The order of levels in a linear-plus-quadratic potential in three dimensions

(a) A particle in three dimensions has H = −∇² + V with V = r²/4 − r/2 (ħ²/2m = 1). Let E(n, ℓ) be the level with n radial nodes and angular momentum ℓ ≥ 0. Place E(1, 1) among the nodeless levels E(0, ℓ).
(b) As in (a), with V = r²/4 − r.

Bounds are rounded outwards (lower ones down, upper ones up). Percentages come from the rounded numbers as printed.

(a) Sector ℓ = 1. Writing ψ = rYf(r), with Y a spherical harmonic, makes f a radial function in 5 dimensions, with ∇²f = f″ + 4f′/r and weight r⁴. Let ξ = P exp(−∫W dr) have one node. States that vanish at ξ's node form a subspace of codimension one, on which Barta's argument works on each side, so E(1, 1) ≥ inf U with U = Hξ/ξ = V + div W − W² + (2WP′ − ∇²P)/P and div W = W′ + 4W/r. W is chosen to cancel the pole, and primes mean d/dr. Take P = r − 5/2 and W = 12r/25 − 2/5. Then
  2WP′ − ∇²P = 24r/25 − 4/5 − 4/r = (24/25 + 8/(5r))(r − 5/2)
  V + div W − W² = 49r²/2500 − 29r/250 + 56/25 − 8/(5r)
  U = 49r²/2500 − 29r/250 + 16/5
  U − 121/40 = 49r²/2500 − 29r/250 + 7/40 = (49/2500)(r − 145/49)² + 33/9800 ≥ 0
so E(1, 1) ≥ 121/40 = 3.025.

Take φ = r^(5/2) e^(−2r) and the orthogonal χ = (r − 5/2)φ. Matrix elements are taken as (g, Hh) = ∫(g′h′ + Vgh). Averaging over the normalized φ², ⟨rⁿ⁺¹⟩/⟨rⁿ⟩ = (n + 10)/4, so ⟨1/r²⟩ = 2/9, ⟨1/r⟩ = 4/9, ⟨r⟩ = 5/2, ⟨r²⟩ = 55/8, ⟨r³⟩ = 165/8 and ⟨r⁴⟩ = 2145/32. Then
  (φ, Hφ) = ⟨r²/4 − r/2 + 4 − 10/r + 25/(4r²)⟩ = 55/32 − 5/4 + 4 − 40/9 + 25/18 = 407/288
  (φ, Hχ) = ⟨r³/4 − 9r²/8 + 21r/4 − 22 + 135/(4r) − 125/(8r²)⟩ = 165/32 − 495/64 + 105/8 − 22 + 15 − 125/36 = 43/576
  (χ, Hχ) = ⟨r⁴/4 − 7r³/4 + 129r²/16 − 297r/8 + 389/4 − 425/(4r) + 625/(16r²)⟩ = 2145/128 − 1155/32 + 7095/128 − 1485/16 + 389/4 − 425/9 + 625/72 = 191/96
  ‖χ‖² = ⟨r² − 5r + 25/4⟩ = 55/8 − 25/2 + 25/4 = 5/8
The Ritz values solve (E − 407/288)(E − 191/60) = 1849/207360, so E(0, 1) ≤ 6619/2880 − √((2549/2880)² + 1849/207360) < 1.409 and E(1, 1) ≤ 6619/2880 + √((2549/2880)² + 1849/207360) < 3.189.

Sector ℓ = 3, where ψ = r³f(r) times a harmonic and the weight is r⁸. The state f = e^(−a²r²/2) has ⟨rⁿ⁺²⟩/⟨rⁿ⟩ = (n + 9)/(2a²) and ⟨r⟩ = 128/(35√π·a), and kinetic energy 9a²/2. So ⟨H⟩ = 9a²/2 + 9/(8a²) − 64/(35√π·a), which has a minimum near a = 0.648, and a = 2/3 gives E(0, 3) ≤ 2 + 81/32 − 96/(35√π) < 2.984.

Sector ℓ = 4, where ψ = r⁴f(r) times a harmonic and the weight is r¹⁰. Here H ≥ inf U with U = V + div W − W² and div W = W′ + 10W/r. For W = 5r/12,
  div W = 55/12 and W² = 25r²/144
  U = 11r²/144 − r/2 + 55/12
  U − 15/4 = 11r²/144 − r/2 + 5/6 = (3/40)(r − 10/3)² + r²/720 ≥ 0
so E(0, 4) ≥ 15/4 = 3.75.

So E(0, 3) < E(1, 1) < E(0, 4), with 3.025 ≤ E(1, 1) ≤ 3.189, a width of 9.7% of its numerical height above E(0, 1). Numerically (uncertified), E(1, 1) ≈ 3.0600, E(0, 1) ≈ 1.3711, E(0, 3) ≈ 2.9757 and E(0, 4) ≈ 3.8136.

(b) Sector ℓ = 1. Writing ψ = rYf(r), with Y a spherical harmonic, makes f a radial function in 5 dimensions, with ∇²f = f″ + 4f′/r and weight r⁴. Take P = r − 14/5 and W = 3r/8 − 47/140. Then
  2WP′ − ∇²P = 3r/4 − 47/70 − 4/r = (3/4 + 10/(7r))(r − 14/5)
  V + div W − W² = 7r²/64 − 419r/560 + 34541/19600 − 47/(35r)
  U = 7r²/64 − 419r/560 + 49241/19600 + 3/(35r)
  r(U − 31/25) = 7r³/64 − 419r²/560 + 24937r/19600 + 3/35 = (7/64)r(r − 7/2)² + (39/2240)(r − 2)² + 657r/313600 + 9/560 ≥ 0
so E(1, 1) ≥ 31/25 = 1.24.

Take φ = r³ e^(−2r) and the orthogonal χ = (r − 11/4)φ. Averaging over the normalized φ², ⟨rⁿ⁺¹⟩/⟨rⁿ⟩ = (n + 11)/4, so ⟨1/r²⟩ = 8/45, ⟨1/r⟩ = 2/5, ⟨r⟩ = 11/4, ⟨r²⟩ = 33/4, ⟨r³⟩ = 429/16 and ⟨r⁴⟩ = 3003/32. Then
  (φ, Hφ) = ⟨r²/4 − r + 4 − 12/r + 9/r²⟩ = 33/16 − 11/4 + 4 − 24/5 + 8/5 = 9/80
  (φ, Hχ) = ⟨r³/4 − 27r²/16 + 27r/4 − 25 + 45/r − 99/(4r²)⟩ = 429/64 − 891/64 + 297/16 − 25 + 18 − 22/5 = −9/160
  (χ, Hχ) = ⟨r⁴/4 − 19r³/8 + 729r²/64 − 729r/16 + 493/4 − 627/(4r) + 1089/(16r²)⟩ = 3003/128 − 8151/128 + 24057/256 − 8019/64 + 493/4 − 627/10 + 121/10 = 1417/1280
  ‖χ‖² = ⟨r² − 11r/2 + 121/16⟩ = 33/4 − 121/8 + 121/16 = 11/16
The Ritz values solve (E − 9/80)(E − 1417/880) = 81/17600, so E(0, 1) ≤ 379/440 − √((659/880)² + 81/17600) < 0.11 and E(1, 1) ≤ 379/440 + √((659/880)² + 81/17600) < 1.62.

Sector ℓ = 2, where ψ = r²f(r) times a harmonic and the weight is r⁶. The state f = e^(−a²r²/2) has ⟨rⁿ⁺²⟩/⟨rⁿ⟩ = (n + 7)/(2a²) and ⟨r⟩ = 16/(5√π·a), and kinetic energy 7a²/2. So ⟨H⟩ = 7a²/2 + 7/(8a²) − 16/(5√π·a), which has a minimum near a = 0.567, and a = 7/12 gives E(0, 2) ≤ 343/288 + 18/7 − 192/(35√π) < 0.67.

Sector ℓ = 4, where ψ = r⁴f(r) times a harmonic and the weight is r¹⁰. Here H ≥ inf U with U = V + div W − W² and div W = W′ + 10W/r. For W = r/3,
  div W = 11/3 and W² = r²/9
  U = 5r²/36 − r + 11/3
  U − 28/15 = 5r²/36 − r + 9/5 = (5/36)(r − 18/5)² ≥ 0
so E(0, 4) ≥ 28/15 > 1.86.

So E(0, 2) < E(1, 1) < E(0, 4), with 1.24 ≤ E(1, 1) ≤ 1.62, a width of 27% of its numerical height above E(0, 1). These bounds don't place E(0, 3). Numerically (uncertified), E(1, 1) ≈ 1.485, E(0, 1) ≈ 0.075, E(0, 2) ≈ 0.655, E(0, 3) ≈ 1.295 and E(0, 4) ≈ 1.974.